Bazley's bounds for two charged anyons with statistics parameter 1/5 in a trap

Two anyons in a plane gain the phase exp(iπα), α = 1/5, on exchange, and their wavefunction vanishes at contact. They have H = ½(p₁² + p₂² + r₁² + r₂²) + V in oscillator units, with V = 0.5/r at distance r. E is the second level with relative angular momentum −2 + α and an unexcited centre of mass.

Bounds are rounded outwards (lower ones down, upper ones up). Gaps and other percentages come from the printed numbers.

Write the state as f(r) times the free r^(9/5) exp(−r²/4). On f, H = 19/5 + K + V, and means ⟨…⟩ have the weight r^(23/5) exp(−r²/2). Here Krᵏ = k rᵏ − k(k + 18/5) rᵏ⁻², so Kr² = −56/5 + 2r². ⟨Krᵏ⟩ = 0 and ⟨r⟩ = μ = √2 Γ(33/10)/Γ(14/5) ≈ 2.263629 give ⟨r⁻¹⟩ = (5/23)μ, ⟨r²⟩ = 28/5, ⟨r³⟩ = (33/5)μ, ⟨r⁴⟩ = 1064/25 and ⟨r⁵⟩ = (1419/25)μ.

K has eigenfunctions f₀ = 1 and f₁ = 1 − (5/28)r², at 0 and 2, and ⟨f₁²⟩ = ⟨1 − (5/14)r² + (25/784)r⁴⟩ = 1 − 2 + 19/14 = 5/14. If P projects on the first n, Schwarz's inequality gives Bazley's V ≥ P(PV⁻¹P)⁻¹P. K plus this smaller operator is an n × n matrix with all other levels untouched, so its levels are lower bounds. V⁻¹ = r/0.5 needs
⟨f₀|r|f₀⟩ = ⟨r⟩ = μ
⟨f₀|r|f₁⟩ = ⟨r − (5/28)r³⟩ = μ − (33/28)μ = −(5/28)μ
⟨f₁|r|f₁⟩ = ⟨r − (5/14)r³ + (25/784)r⁵⟩ = μ − (33/14)μ + (1419/784)μ = (355/784)μ.
Normalized, V⁻¹ ≈ [[4.527, −1.353], [−1.353, 5.740]], which is inverted before rounding.
For n = 2, inverting and adding K gives [[0.2376, 0.0560], [0.0560, 2.1874]], with second eigenvalue 1.2125 + √(0.9749² + 0.0560²) ≈ 2.189 < 4, so E − 19/5 ≥ 2.189.

From above, ⟨1/r − (5/28)r⟩ = (5/23)μ − (5/28)μ = (25/644)μ and ⟨1/r − (5/14)r + (25/784)r³⟩ = (5/23)μ − (5/14)μ + (165/784)μ = (1275/18032)μ give the Ritz matrix [[0.246, 0.074], [0.074, 2.224]], with second eigenvalue 1.235 + √(0.989² + 0.074²) ≈ 2.227. Here are the bounds on E − 19/5, with gaps relative to V's shift of this level, about 0.222.
n | lower | upper | gap
2 | 2.189 | 2.227 | 17%
3 | 2.209 | 2.224 | 6.8%
4 | 2.2155 | 2.2225 | 3.2%
8 | 2.2207 | 2.2222 | 0.68%
16 | 2.22179 | 2.22209 | 0.14%
32 | 2.222020 | 2.222081 | 0.027%
The last step divides the gap by 0.14/0.027 ≈ 5.2 ≈ 2^2.4, and 97% of the rest is the lower bound's, measured from the middle of the final enclosure. Even functions miss the cusp f′(0)/f(0) = 5/46. Inner projections and Rayleigh–Ritz on 6 powers of r, odd ones included (20 ms), give 2.222079316 ≤ E − 19/5 ≤ 2.222079358. Altogether 6.022079316 ≤ E ≤ 6.022079358.